Torsional levels of 3,5-difluorophenol

Let φ be the C–C–O–H dihedral angle of 3,5-difluorophenol (SMILES Oc1cc(F)cc(F)c1). In cm⁻¹, on 2π-periodic functions,

H = −F d²/dφ² + V, F = 21, V = 651 − 679 cos 2φ + 28 cos 4φ.

V was fitted to MP2/def2-TZVP energies along a relaxed scan (rms error 0.8 cm⁻¹), and F to the inverse reduced moment of inertia; the rounded numbers define H. Let E₀ < E₁ < … be the levels whose states are even in φ and have period π. Bound the ground level E₀ and the spacings above it, and find what they prove about the shape of 3,5-difluorophenol. All claims are about this model, not about experiment.

Bounds, including derived ones, the tabulated min U and any figure marked "at least", are rounded outwards (lower ones down, upper ones up). Percentages come from the printed numbers.

Between 0° and 90°, V peaks at 90° (1358.0). The well at 0° has V = 0.00 and V″ = 2268.0, so its harmonic quantum is √(2·21·2268.0) = 308.64 and its harmonic ground level 154.32.

For any S(φ), Barta's inequality with exp S gives E₀ ≥ min U, where U = V − 21(S″ + S′²). A cosine series S makes U a polynomial in cos 2φ, whose minimum is checked by Sturm's theorem.

S = 1.73 cos 2φ gives U ≈ 525.3 − 533.7 cos 2φ + 153.7 cos 4φ, with the minimum 140.0 at 15°.

S = 2.3237 cos 2φ − 0.1343 cos 4φ gives a U with the minima 150.07 at 0° and 150.05 at 25°.

S = 2.5873 cos 2φ − 0.2384 cos 4φ + 0.01876 cos 6φ gives a U with the minima 151.313 at 10° and 151.314 at 33°.

cosines in S | best min U found | distance to the upper bound 151.665606, relative to the zero-point energy 152 | time
1 | 139.9 | 7.7% | 90 ms
2 | 150.0 | 1.1% | 100 ms
3 | 151.31 | 0.23% | 200 ms
4 | 151.56 | 0.069% | 200 ms
6 | 151.649 | 0.011% | 300 ms
8 | 151.6614 | 0.0028% | 600 ms
12 | 151.66491 | 0.00046% | 1.0 s

Excited levels need another argument. Keep cos mφ for even m ≤ M. Within the omitted waves H ≥ 21m², and only the first 2 of them couple back, so a finite matrix bounds every level from below. That floor passes E₁ only from m ≈ √(729.5/21) = 5.9. The upper ends are Ritz values, and the results after this table use M = 16.

M | E₀ | E₁ | time
8 | [151.6644, 151.6690] | [729.25, 729.95] | 5 ms
12 | [151.665605, 151.665606] | [729.483842, 729.483857] | 7 ms
16 | [151.665605, 151.665606] | [729.483845, 729.483846] | 8 ms

In this table Barta's bound with 4 cosines is passed at M = 8. The lowest harmonic level, 154.32, is too high by at least 2.6.

With E₁ in [729.483845, 729.483846], the spacing E₁ − E₀ is 577.81 to 577.82. The same truncation works in the other sectors, where the bounds are subtracted before rounding. Among sin mφ with even m, the lowest level is 296.84 to 296.85 above E₀. Among cos mφ with odd m, the lowest level is 0.00055240 to 0.00055241 above E₀. Among sin mφ with odd m, the lowest level is 296.82 to 296.83 above E₀. E₀ is about 1206.3 below the lowest peak, at 90°.

Gaps and ratios use the printed bounds unless stated. Intermediate decimals and uncertified values are each rounded from full precision.